Temple and Schur bounds for Mn₄ as a triangle with a dangling site

All 4 sites are Mn³⁺ (s = 2). H = Σ J Sᵢ·Sⱼ over 4 bonds (model values, cm⁻¹):
J = 22 on 3–4
J = 10 on 1–2, 1–3
J = 8 on 2–3
Bound E(S), the lowest energy of total spin S, and find the ground state's spin.

Bounds are rounded outwards (lower ones down, upper ones up), and the squared elements w and the terms of Schur's sum are rounded up. Errors and differences come from the printed numbers.

With S(…) summing spins, H is H₀ = 10 S₁·S₂ + 10 S(1,2,4)·S₃ plus V = −2 S₂·S₃ + 12 S₃·S₄. If S(1,2) and S(1,2,4) have spins a and b, H₀ has Kambe's levels ε = 5 a(a+1) − 5 b(b+1) + 5 S(S+1) − 90. Piece by piece,
  −2 S₂·S₃ ≥ −2×2×2 = −8
  12 S₃·S₄ ≥ −12×2×(2 + 1) = −72
So V ≥ −8 − 72 = −80.

By Weyl, a sector's nth level is at least its nth ε − 80; ρ is this bound for n = 2. Its first Kambe state has ⟨H⟩ = η ≥ E, where each bond of V adds J × projection factors × the dot product of the groups it joins. V's squared elements w to other states follow from 6j symbols, and only nonzero ones are listed. Temple gives E ≥ η − Σw/(ρ − η) if η < ρ. The Schur complement gives E ≥ L if L < ρ and Σ w/(ε − 80 − L) ≤ η − L.

S = 0, 5 multiplets: (a, b) = (0, 2) at ε = −120, (1, 2) at −110, (2, 2) at −90, (3, 2) at −60, …
  η = −120 + 0 + 12×(−6) = −192, and ρ = −190.
  To (1, 2) at −110: w = 2²×12 = 48
  Temple: E ≥ −192 − 48/2 ≥ −216.00, worse than Weyl's −200.
  Schur: L = −198.01 works, as 48/8.01 ≤ 5.993 ≤ 6.01.

S = 1, 12 multiplets: (a, b) = (1, 3) at ε = −130, (0, 2) at −110, (2, 3) at −110, (1, 2) at −100, …
  η = −130 − 2×(1/6)×(−8) + 12×(2/3)×(−8) = −574/3, between −191.334 and −191.333, and ρ = −190.
  To (0, 2) at −110: w = 2²×28/15 < 7.467
  To (2, 3) at −110: w = 2²×56/15 < 14.94
  To (1, 2) at −100: w = (−2 − 2×12)²×7/45 < 105.2
  To (2, 2) at −80: w = 2²×7/75 < 0.3734
  Temple: E ≥ −191.334 − 127.9804/1.333 ≥ −287.35, worse than Weyl's −210.
  Schur: L = −199.24 works, as 7.467/9.24 + 14.94/9.24 + 105.2/19.24 + 0.3734/39.24 ≤ 0.809 + 1.617 + 5.468 + 0.01 = 7.904 ≤ 7.906.

S = 2, 16 multiplets: (a, b) = (2, 4) at ε = −130, (1, 3) at −110, (3, 4) at −100, (0, 2) at −90, …
  η = −130 − 2×(1/4)×(−10) + 12×(1/2)×(−10) = −185, and ρ = −190.
  To (1, 3) at −110: w = 2²×27/10 = 10.8
  To (3, 4) at −100: w = 2²×10/7 < 5.715
  To (2, 3) at −90: w = (−2 − 2×12)²×9/28 < 217.3
  To (3, 3) at −60: w = 2²×6/245 < 0.09796
  Temple fails, as η ≥ ρ.
  Schur: L = −195.71 works, as 10.8/5.71 + 5.715/15.71 + 217.3/25.71 + 0.09796/55.71 ≤ 1.892 + 0.364 + 8.452 + 0.002 = 10.71 ≤ 10.71.

S = 3, 17 multiplets: (a, b) = (3, 5) at ε = −120, (2, 4) at −100, (1, 3) at −80, (4, 5) at −80, …
  η = −120 − 2×(3/10)×(−12) + 12×(2/5)×(−12) = −170.4, and ρ = −180.
  To (2, 4) at −100: w = 2²×88/35 < 10.06
  To (4, 5) at −80: w = 2²×12/25 = 1.92
  To (3, 4) at −70: w = (−2 − 2×12)²×11/25 = 297.44
  To (4, 4) at −30: w = 2²×1/175 < 0.02286
  Temple fails, as η ≥ ρ.
  Schur: L = −182.94 works, as 10.06/2.94 + 1.92/22.94 + 297.44/32.94 + 0.02286/72.94 ≤ 3.422 + 0.084 + 9.03 + 0.001 = 12.537 ≤ 12.54.

Diagonalization certifies −193.95592 ≤ E(0) ≤ −193.95591. Errors from that upper end, relative to η − E ≈ −192 + 193.95591 = 1.95591, with Schur and Ritz keeping the lowest Kambe states exactly:
  Weyl: ≥ −200 (309%)
  Temple: ≥ −216.00 (1127%)
  1 state: ≥ −198.01 (207%), ≤ −192 (100%)
  2 states: ≥ −194.018 (3.2%), ≤ −193.925 (1.6%)
  3 states: ≥ −193.95601 (<0.01%), ≤ −193.95586 (<0.01%)
Second-order perturbation theory, −192 − 48/10 ≈ −196.80, is too low by 145% of η − E.

For other spins Weyl gives E(4) ≥ −180 from (4, 6), E(5) ≥ −130 from (4, 6), E(6) ≥ −70 from (4, 6), and no less for the rest. That leaves S = 0, 1 and 2 open. With every sector diagonalized, E(1) ≤ −195.057 and any other spin has E ≥ −193.95592, so 1 is lowest, by at least 1.10108 cm⁻¹.